Weighted Anderson clusters for the spin-3/2 Heisenberg sawtooth chain

Each cell n ∈ ℤ has spins aₙ and bₙ of length 3/2 (ħ = 1), and

H = Σₙ [aₙ·bₙ + bₙ·aₙ₊₁ + aₙ·aₙ₊₁].

Bound the ground-state energy per cell, e, by sharing each coupling among its copies in a finite cluster, equally and then optimally.

Gaps come from the printed, rounded bounds. A tiny safety margin can put a bound just below a level that is a round number.

If the translates of K add up to H, then e is at least K's lowest level. All bounds are verified and rounded outwards. On the consecutive sites a₁, b₁, a₂, equal shares give

K = a₁·b₁ + b₁·a₂ + a₁·a₂.

For total spin ½, with a₁ + b₁ of length 1 or 2, the matrix is [[−21/4, 0], [0, −21/4]]. The sectors of K begin at −5.25 for total spin ½ (2 multiplets), −3.75 for 3/2 (4), −1.25 for 5/2 (3), 2.25 for 7/2 (2) and 6.75 for 9/2 (1). So e ≥ −5.25.

On the consecutive sites a₁, b₁, a₂, b₂, a₃ (written a₁…a₃), equal shares give

K = (1/2) (a₁·b₁ + a₂·b₂ + b₁·a₂ + b₂·a₃ + a₁·a₂ + a₂·a₃).

The lowest sectors of K begin at −5.00000 for total spin ½ (20 multiplets), −4.750 for 3/2 (34), −4.500 for 5/2 (36) and −3.750 for 7/2 (30). So e ≥ −5.00001.

The lowest multiplet has ⟨a₁·b₁⟩ = −2.75 and ⟨a₂·b₂⟩ = −1.12; ⟨b₁·a₂⟩ = −1.12 and ⟨b₂·a₃⟩ = −2.75. To first order, moving part of a positive coupling to a copy with a higher mean raises the level. Optimizing and rounding gives

K = 0.4 a₁·b₁ + 0.6 a₂·b₂ + 0.6 b₁·a₂ + 0.4 b₂·a₃ + 0.5 a₁·a₂ + 0.5 a₂·a₃.

The lowest sectors of K begin at −4.722 for total spin ½, −4.743 for 3/2, −4.752 for 5/2 and −4.370 for 7/2. So e ≥ −4.752. This cluster's −4.742 in the table below uses the shares before rounding.

Matrix-product states of bond dimension χ give e ≤ −4.206 (χ = 2), −4.463 (χ = 4), −4.519 (χ = 8), −4.536 (χ = 16), −4.541 (χ = 32) and −4.542 (χ = 48). For 6 of the 9 clusters tried, picked by their results, the table has the lower bound with equal shares, that level's total spin, and the bound with optimized shares. A gap is the distance to −4.542 as a fraction of |e| ≈ 4.542.

cluster | spins | states | equal shares | total spin | gap | optimized | gap | time
a₁b₁a₂ | 3 | 64 | −5.25 | degenerate | 16% | −5.25 | 16% | 0.01 s
a₁…b₂ | 4 | 256 | −5.839 | 3 | 29% | −5.25 | 16% | 0.04 s
a₁…a₃ | 5 | 1024 | −5.00001 | ½ | 10% | −4.742 | 4.4% | 0.06 s
a₁…b₃ | 6 | 4096 | −5.351 | 1 | 18% | −4.742 | 4.4% | 0.4 s
a₁…a₄ | 7 | 16384 | −4.873 | ½ | 7.3% | −4.676 | 3.0% | 0.8 s
b₁…b₄ | 7 | 16384 | −5.554 | ½ | 22% | −4.741 | 4.4% | 1 s

So −4.676 ≤ e ≤ −4.542. The lower bound comes from the row a₁…a₄, by a separate certificate that is not printed. Optimized, a₁…a₃ already beats the −4.873 of seven spins with equal shares. The cluster b₁…b₄, which cuts a₁·b₁, a₁·a₂ on the left and b₄·a₅, a₄·a₅ on the right, leaves an optimized gap of 0.199, which is 1.5 times the 0.134 of a₁…a₄, which cuts b₀·a₁, a₀·a₁ on the left and a₄·b₄, a₄·a₅ on the right. On a₁…b₃ optimizing gains 0.609. With the rest kept equal, reweighting aₙ·bₙ alone recovers 88% of the unrounded gain; bₙ·aₙ₊₁ alone, 5%; aₙ·aₙ₊₁ alone, 1% (separate gains need not add up).

On a₁…a₄, the rounded shares below, listed from left to right, prove e ≥ −4.682. This cluster's −4.676 in the table above uses the shares before rounding. At the optimum, some state of the lowest level gives all copies of a term one mean. The means are uncertified.

term | copies' means at equal shares | new shares | common mean at the optimum | trial state
aₙ·bₙ | −2.75, −2.03, −1.15 | 0.2, 0.5, 0.3 | −1.825 | −1.833
bₙ·aₙ₊₁ | −1.15, −2.03, −2.75 | 0.3, 0.5, 0.2 | −1.826 | −1.833
aₙ·aₙ₊₁ | −1.15, −0.45, −1.15 | 0.25, 0.5, 0.25 | −1.025 | −0.878

Periodic rings have the uncertified energies per cell −4.5950 for 3 cells (inside [−4.676, −4.542]) and −4.5790 for 4 (inside).

With coupling J on aₙ·aₙ₊₁, the cluster a₁…a₃ has these rounded best shares. The upper bounds use χ ≤ 16.

J | equal-share bound | shares of aₙ·bₙ | bₙ·aₙ₊₁ | aₙ·aₙ₊₁ | e ≥ | e ≤
0.25 | −5.343 | 0.4, 0.6 | 0.6, 0.4 | 0.125, 0.125 | −5.303 | −5.201
0.5 | −4.854 | 0.45, 0.55 | 0.55, 0.45 | 0.25, 0.25 | −4.844 | −4.792
1.5 | −5.800 | 0.45, 0.55 | 0.55, 0.45 | 0.75, 0.75 | −5.640 | −5.262
2 | −7.062 | 0.45, 0.55 | 0.55, 0.45 | 1, 1 | −6.861 | −6.348